An exciton in a dielectric quantum well

Both carriers lie in the midplane of a slab of width L = 1, with 3/2 times its surroundings' permittivity, so v = 1/r + 2Σ 0.2ⁿ/√(r² + n²) over n ≥ 1. In excitonic units the relative motion in the continuum plane has H = −½∇² + V, with V = −v. Enclose E, the third level with angular momentum m = 1.

Bounds are rounded outwards (lower ones down, upper ones up), and coefficients so as to lower each tangent and raise the parabola. Gaps and percentages come from the printed numbers.

On radial functions, with measure r dr, H = −½(d²/dr² + (1/r)d/dr) + 0.5/r² + V. Near 0, v ≈ 1/r + 0.4463, and far out v ≈ 1.5/r − 0.46875/r³. Since V ≥ −1.5/r, the Coulomb level with two nodes, n = 7/2, gives E ≥ −1.5²/(2·3.5²) = −9/98. V is convex in 1/r, so it lies above its tangent at r = 8.2, −0.0016 − 1.481/r. Hence E ≥ −0.0016 − 1.481²/(2·3.5²) ≥ −0.0912. V is concave in r², so it lies below the parabola −0.0899 + 0.00004793r² that touches at r = 25. Its frequency is ω = √0.00009586, so E ≤ −0.0899 + 6ω ≤ −0.0311.

Some values, each from the unrounded v:
r | r·v | V | tangent | parabola
0.4 | 1.17 | −2.92 | −3.70 | −0.0899
1 | 1.32 | −1.32 | −1.48 | −0.0899
3 | 1.46 | −0.487 | −0.495 | −0.0895
6 | 1.49 | −0.248 | −0.248 | −0.0882
10 | 1.50 | −0.150 | −0.150 | −0.0851
20 | 1.50 | −0.0749 | −0.0757 | −0.0707
30 | 1.50 | −0.0500 | −0.0510 | −0.0468
60 | 1.50 | −0.0250 | −0.0263 | 0.0826

Temple's E ≥ ⟨H⟩ − variance/(ρ − ⟨H⟩) needs a floor ρ under all but three levels of m = 1. The tangent at r = 13, with n = 9/2, gives −0.0005 − 1.492²/(2·4.5²) ≥ −0.0555. That is used as ρ.

Lehmann's and Ritz's bounds from r (1 + (α − 2/3)r)exp(−αr), with a geometric sequence of α chosen afresh in each row. The moments (uncertified) are Ritz's, and the variance is that of the mixture with the highest Temple bound. Gaps are relative to the binding at the best upper bound.
functions | first α | ratio | ⟨r⟩ | ⟨v⟩ | variance | lower | upper | gap/binding | seconds, given the α
3 | 0.39 | 1.3 | 12.5 | 0.169 | 5.3e-5 | −0.0873 | −0.0854 | 0.022 | 0.02
4 | 0.4 | 1.3 | 12.2 | 0.173 | 3.5e-5 | −0.08630 | −0.08532 | 0.011 | 0.02
5 | 0.4 | 1.2 | 12.8 | 0.166 | 8.1e-7 | −0.085682 | −0.085654 | 3.3e-4 | 0.02
7 | 0.3 | 1.3 | 12.8 | 0.166 | 6.3e-7 | −0.085669 | −0.085654 | 1.8e-4 | 0.02
10 | 0.4 | 1.2 | 12.8 | 0.166 | 2.3e-8 | −0.08565673 | −0.08565650 | 2.7e-6 | 0.03
14 | 0.3 | 1.2 | 12.8 | 0.166 | 3.6e-10 | −0.0856566110 | −0.0856566013 | 1.1e-7 | 0.03

So −0.0856566110 ≤ E ≤ −0.0856566013. Half of the variance comes from r < 2.0 with three functions, and from r < 25 with 14. Relative to the binding energy, the earlier lower bounds fall short of the best upper one by 7.2% (Coulomb) and 6.5% (tangent).

Varying L:
L | tangent | parabola | lower | upper
0.35 | −0.0919 | −0.0311 | −0.089823 | −0.089816
0.7 | −0.0916 | −0.0311 | −0.087426 | −0.087422
1 | −0.0912 | −0.0311 | −0.085657 | −0.085656
1.4 | −0.0906 | −0.031 | −0.083657 | −0.083655
2.8 | −0.0872 | −0.0309 | −0.078574 | −0.078573